Is there a complete gap above band 3 of a simple cubic lattice with space group P4̄3m?

An atom in the infinite continuum has H = −∇² + V with

V = −0.6 (cos x + cos y + cos z) + 0.3 [cos(x + y) + cos(x − y) + cyclic] + sin x sin y sin z.

Lengths are in units of a/2π and energies of (2πħ/a)²/2m, for a cube of side a. Reciprocal vectors G = (h, j, l) have integer entries, and |G|² = h² + j² + l². Bound Δ = min E₄(k) − max E₃(k), over the whole Brillouin zone of the primitive cell. “+ cyclic” adds the two images, under x → y → z → x, of all the terms before it in its sum.

Bounds are rounded outwards (lower ones down, upper ones up), and squared distances are rounded up. Percentages and bounds on Δ come from the printed numbers, unless marked “before rounding” or “by slope”.

Term by term V ≥ −(0.6×3 + 0.3×6 + 1×1) = −4.6, and subdividing the cell proves V ≥ v = −1.25. Treated as separate oscillators (uncertified), the wells give Δ ≈ 0.26.

well at (in units of π) | per primitive cell | V | curvatures κ | quanta √(2κ) | lowest level
(0.41, 0.41, 1.59) | 4 | −1.25 | 0.481, 0.481, 1.92 | 0.981, 0.981, 1.96 | 0.71
(0, 0, 1) | 3 | −1.20 | 0.600, 0.600, 0.600 | 1.10, 1.10, 1.10 | 0.45

Symmetry and time reversal leave 1/48 of the zone, a tetrahedron with corners Γ = (0, 0, 0), X = (1/2, 0, 0), M = (1/2, 1/2, 0) and R = (1/2, 1/2, 1/2), where |k|² ≤ 3/4. Plane waves up to a cutoff give upper bounds. On the rest H(k) ≥ d(G) = (|G| − |k|max)² − 1.25. If every d exceeds 0.8, subtracting Σ V|G⟩⟨G|V/(d − 0.8) over them (Schur) gives a lower matrix, whose levels below 0.8 are lower bounds at every k. Where a coarse search puts the edges, the two matrices give:

G² up to | waves | least d | E₃ at X | E₄ at R
3 | 27 | (√4 − 0.866)² − 1.25 ≈ 0.04 | ≤ 0.630, no lower bound | ≤ 0.271, no lower bound
6 | 81 | (√8 − 0.866)² − 1.25 ≈ 2.6 | [0.578, 0.589] | [0.224, 0.243]
10 | 147 | (√11 − 0.866)² − 1.25 ≈ 4.8 | [0.58472, 0.58501] | [0.23253, 0.23324]

With 147 waves, the symmetry points and corners show that Δ ≤ 0.234 − 0.584 = −0.35:

k | levels for V = 0 | lower bands, roughly | E₃ | E₄
Γ | 0, 1 (×6) | −0.35, 0.51 | [0.508, 0.509] | [0.637, 0.639]
X | 1/4 (×2), 5/4 (×8) | −0.21, 0.02 | [0.584, 0.586] | [0.710, 0.712]
M | 1/2 (×4) | −0.04, 0.09 | [0.090, 0.091] | [0.557, 0.560]
R | 3/4 (×8) | 0.17, 0.17 | [0.171, 0.174] | [0.232, 0.234]

In between, use that H(k) − |k|² is affine in k. Cut the domain into eight cells and freeze the three lowest states of each centre. Their top Ritz value is at least E₃ and convex in k, so the corners prove E₃ ≤ 0.688:

corners (worst 6 cells) | top Ritz value there
(1/4, 1/4, 1/4), X, M, (1/2, 1/4, 1/4) | 0.358, 0.688, 0.200, 0.338
(1/4, 1/4, 0), X, (1/2, 1/4, 0), (3/8, 1/8, 1/8) | 0.328, 0.678, 0.346, 0.464
(1/4, 0, 0), X, (1/4, 1/4, 0), (3/8, 1/8, 1/8) | 0.597, 0.673, 0.342, 0.451
(1/4, 0, 0), (3/8, 1/8, 1/8), (1/4, 1/4, 0), (1/4, 1/4, 1/4) | 0.605, 0.446, 0.349, 0.300
Γ, (1/4, 0, 0), (1/4, 1/4, 0), (1/4, 1/4, 1/4) | 0.593, 0.600, 0.362, 0.304
(1/4, 1/4, 0), (3/8, 1/8, 1/8), (1/2, 1/4, 0), (1/4, 1/4, 1/4) | 0.322, 0.458, 0.373, 0.326

For E₄, cut the domain afresh, and in each cell add to the lower matrix a large multiple of the projector on the centre's three lowest states. That has rank three, so the least eigenvalue μ is still at most E₄. For any point c, μ − |k − c|² is concave in k, so its least value at the corners bounds the whole cell. With rounded entries this gives E₄ ≥ 0.213:

corners (worst 6 cells) | μ there | c | squared distance to c | least difference
(7/16, 7/16, 7/16), (1/2, 3/8, 3/8), (1/2, 1/2, 3/8), R | 0.289, 0.350, 0.314, 0.213 | R | 0.012, 0.032, 0.016, 0 | 0.213
(3/8, 3/8, 3/8), (1/2, 3/8, 3/8), (1/2, 1/2, 3/8), (7/16, 7/16, 7/16) | 0.360, 0.348, 0.307, 0.294 | (7/16, 7/16, 7/16) | 0.012, 0.012, 0.012, 0 | 0.294
(3/8, 3/8, 3/8), (1/2, 3/8, 3/8), (1/2, 1/2, 1/4), (1/2, 1/2, 3/8) | 0.334, 0.337, 0.447, 0.326 | (0.45, 0.45, 0.38) | 0.012, 0.009, 0.022, 0.006 | 0.320
(3/8, 3/8, 3/8), (1/2, 1/4, 1/4), (1/2, 1/2, 1/4), (1/2, 3/8, 3/8) | 0.340, 0.469, 0.426, 0.348 | (0.41, 0.38, 0.38) | 0.002, 0.042, 0.040, 0.009 | 0.338
(1/4, 1/4, 1/4), (1/2, 1/4, 1/4), (1/2, 1/2, 1/4), (3/8, 3/8, 3/8) | 0.444, 0.465, 0.410, 0.349 | (3/8, 3/8, 3/8) | 0.047, 0.047, 0.047, 0 | 0.349
Γ, X, M, (1/4, 1/4, 1/4) | 0.569, 0.653, 0.420, 0.406 | (0.32, 0.32, 0.05) | 0.208, 0.138, 0.068, 0.050 | 0.352

Conversely, E₃ ≥ 0.58472 at X and E₄ ≤ 0.23324 at R, so Δ ≤ −0.35148. The slack is the distance to that, as a share of its size. Now bisect the worst cell repeatedly, each half keeping its parent's bound if that is better. Here the corner values and distances aren't rounded. For comparison, the last column uses only that √(E + 1.25) has slope at most 1 in k, with at least as many cells.

cells | max E₃ ≤ | min E₄ ≥ | Δ ≥ | slack | time | Δ ≥, by slope
1 + 1 | 0.758 | 0.155 | −0.603 | 72% | 81 ms | −2.156
8 + 8 | 0.688 | 0.213 | −0.475 | 35% | 0.8 s | −1.134
40 + 40 | 0.600 | 0.232 | −0.368 | 4.7% | 3.8 s | −0.655
200 + 40 | 0.5851 | 0.2325 | −0.3526 | 0.32% | 7.0 s | −0.434

So −0.3526 ≤ Δ ≤ −0.35148, and the bands overlap. Before rounding, the cutoff's uncertainty in the two levels behind the upper bound makes up nearly all of this interval. Discarding the cells whose bounds rule them out puts the maximum within 0.082 of X and the minimum within 0.016 of R, up to symmetry, so the overlap is indirect.

The same proof at other depths gives:

V scaled by | max E₃ | min E₄ | Δ
0.5 | [0.930, 0.934] | [0.503, 0.508] | [−0.431, −0.422]
1 | [0.58472, 0.5851] | [0.2325, 0.23324] | [−0.3526, −0.35148]
1.5 | [0.215, 0.217] | [−0.065, −0.061] | [−0.282, −0.276]
2 | [−0.171, −0.167] | [−0.385, −0.377] | [−0.218, −0.206]